Effective mass along ∇x from the ground state's density, in a tetragonal lattice with space group P4̄b2

In the infinite continuum, H = −∇² + (∇²√ρ)/√ρ has ground state √ρ, where

ρ = 1 − 0.35 C₁ − 0.25 C₂ + 0.35 C₃
C₁ = cos z
C₂ = sin 2x sin y − sin x sin 2y
C₃ = cos 2x sin z − cos 2y sin z

The coordinates are the phases of the reciprocal basis vectors, in which ∇² = ∂x² + ∂y² + 1.5∂z². For small k along ∇x the lowest band is φ|k|². Bound φ = m/m*, which is also a mean-field condensate's superfluid fraction at this density.

Bounds are rounded outwards (lower ones down, upper ones up). Percentages come from the printed numbers.

For periodic u, the state √ρ exp(iκ(x + u)) has energy κ²J, where J = ⟨ρ|∇(x + u)|²⟩ is a mean over the cell. The best u is exact to order κ², so φ = min J. Subdividing the cell proves 0.11 ≤ ρ ≤ 1.89, so φ ≥ 0.11. By Cauchy–Schwarz, any conserved current also gives a lower bound. A uniform one gives φ ≥ 1/⟨1/ρ⟩ ≥ 0.79, and straight streamlines (Leggett) the mean of each line's harmonic mean, φ ≥ 0.92. At fixed x, ρ averages to 1, so no u(x) improves on φ ≤ 1.

Any u has a residual r = ∇·ρ∇(x + u), and correcting it would lower J by exactly ⟨r (−∇·ρ∇)⁻¹ r⟩. Replacing ρ there by its extremes puts the minimum between J − R/0.11 and J − R/1.89, where R = ⟨r (−∇²)⁻¹ r⟩. These 24 waves are needed, with −∇²f = tf:

wave | t | mean square
f₁ = cos 2x sin y | 5 | 1/4
f₂ = cos x sin 2y | 5 | 1/4
f₃ = sin 2x sin z | 5.5 | 1/4
f₄ = sin x cos y | 2 | 1/4
f₅ = sin y sin z | 2.5 | 1/4
f₆ = sin 2x | 4 | 1/2
f₇ = cos 2x sin y sin z | 6.5 | 1/8
f₈ = cos 2x sin y cos z | 6.5 | 1/8
f₉ = cos x sin 2y sin z | 6.5 | 1/8
f₁₀ = cos x sin 2y cos z | 6.5 | 1/8
f₁₁ = sin 2x cos 2y | 8 | 1/4
f₁₂ = sin 3x cos y | 10 | 1/4
f₁₃ = sin 2x sin 2z | 10 | 1/4
f₁₄ = sin x cos 3y | 10 | 1/4
f₁₅ = sin 2x cos 2y cos 2z | 14 | 1/8
f₁₆ = cos 3x sin 2y sin z | 14.5 | 1/8
f₁₇ = cos 2x sin 3y sin z | 14.5 | 1/8
f₁₈ = sin 4x | 16 | 1/2
f₁₉ = sin 3x cos 3y | 18 | 1/4
f₂₀ = cos 4x sin y sin z | 18.5 | 1/8
f₂₁ = cos x sin 4y sin z | 18.5 | 1/8
f₂₂ = sin 4x cos 2y | 20 | 1/4
f₂₃ = sin 2x cos 4y | 20 | 1/4
f₂₄ = sin 4x cos 2z | 22 | 1/4

∇x·∇C₁ = 0, ∇x·∇C₂ = 2 f₁ − f₂ and ∇x·∇C₃ = −2 f₃. So u = 0 has r = −0.5 f₁ + 0.25 f₂ − 0.7 f₃ and R = 0.5²×(1/4)/5 + 0.25²×(1/4)/5 + 0.7²×(1/4)/5.5 ≈ 0.03790, giving 0.655 ≤ φ ≤ 0.980, which gains nothing from below. Next vary u in f₁, f₂ and f₃.

−∇·(C₁∇f₁) = 5 f₈
−∇·(C₂∇f₁) = (1/4) f₄ − (5/4) f₁₂ − (5/4) f₁₄ + 2 f₁₈ + (9/4) f₁₉ − (5/2) f₂₂
−∇·(C₃∇f₁) = (1/2) f₅ + (3/2) f₇ − (7/2) f₁₇ + (9/2) f₂₀
−∇·(C₁∇f₂) = 5 f₁₀
−∇·(C₂∇f₂) = (1/4) f₄ − (1/2) f₆ + (5/4) f₁₂ − (5/4) f₁₄ − (9/4) f₁₉ + (5/2) f₂₃
−∇·(C₃∇f₂) = (3/2) f₉ + (7/2) f₁₆ − (9/2) f₂₁
−∇·(C₁∇f₃) = (7/2) f₁₃
−∇·(C₂∇f₃) = (3/4) f₅ − (7/4) f₉ + (15/4) f₁₆ − (19/4) f₂₀
−∇·(C₃∇f₃) = −2 f₁₁ + (7/2) f₁₅ + 2 f₁₈ − (11/4) f₂₄

With coefficients c₁, c₂ and c₃, J = 1 + 0.25 c₁ − 0.125 c₂ + 0.35 c₃ + 1.25 c₁² + 1.25 c₂² + 1.375 c₃². Near its minimum, u = −0.1 f₁ + 0.05 f₂ − 0.13 f₃ has J ≈ 0.9621 and
r = 0.015 f₃ − 0.003125 f₄ − 0.006875 f₅ − 0.00625 f₆ + 0.0525 f₇ − 0.175 f₈ + 0.030625 f₉ + 0.0875 f₁₀ − 0.091 f₁₁ + 0.046875 f₁₂ − 0.15925 f₁₃ + 0.015625 f₁₄ + 0.15925 f₁₅ − 0.183125 f₁₆ − 0.1225 f₁₇ + 0.041 f₁₈ − 0.084375 f₁₉ + 0.311875 f₂₀ + 0.07875 f₂₁ + 0.0625 f₂₂ + 0.03125 f₂₃ − 0.125125 f₂₄.
Then R ≈ 0.00352 (its largest parts being 19% from f₂₀, 18% from f₁₃ and 17% from f₈), so 0.930 ≤ φ ≤ 0.961. The best u has the symmetry of ∇x·∇ρ, and all such waves up to a cutoff give:

symmetrized waves in u | J ≤ | φ ≥ | φ ≤ | width/(1 − φ) | time
11 with t ≤ 5.5 | 0.963 | 0.931 | 0.961 | 71% | 5 ms
27 with t ≤ 10 | 0.961 | 0.942 | 0.960 | 42% | 1 ms
62 with t ≤ 17.5 | 0.960 | 0.947 | 0.959 | 28% | 1 ms
144 with t ≤ 30.5 | 0.9578 | 0.9562 | 0.9577 | 3.5% | 3 ms
318 with t ≤ 51.5 | 0.95754 | 0.95729 | 0.95752 | 0.54% | 16 ms

So 1.04436 ≤ m*/m ≤ 1.04462. The table's percentages take 1 − φ as 0.04248. Second order in ρ − 1 gives 1 − 0.03790, which is provably too high, by about 11% of 1 − φ. Along ∇z, φ lies in [0.9145, 0.9146], so that direction is heavier.

Changing the modulation gives:

ρ | second order | certified φ
1 − 0.175 C₁ − 0.125 C₂ + 0.175 C₃ | 0.9905 | [0.9902, 0.9903]
1 − 0.25 C₂ + 0.35 C₃ | 0.9621 | [0.9595, 0.9596]
1 − 0.35 C₁ + 0.35 C₃ | 0.9777 | [0.9759, 0.9760]
1 − 0.35 C₁ − 0.25 C₂ | 0.9844 | [0.9831, 0.9832]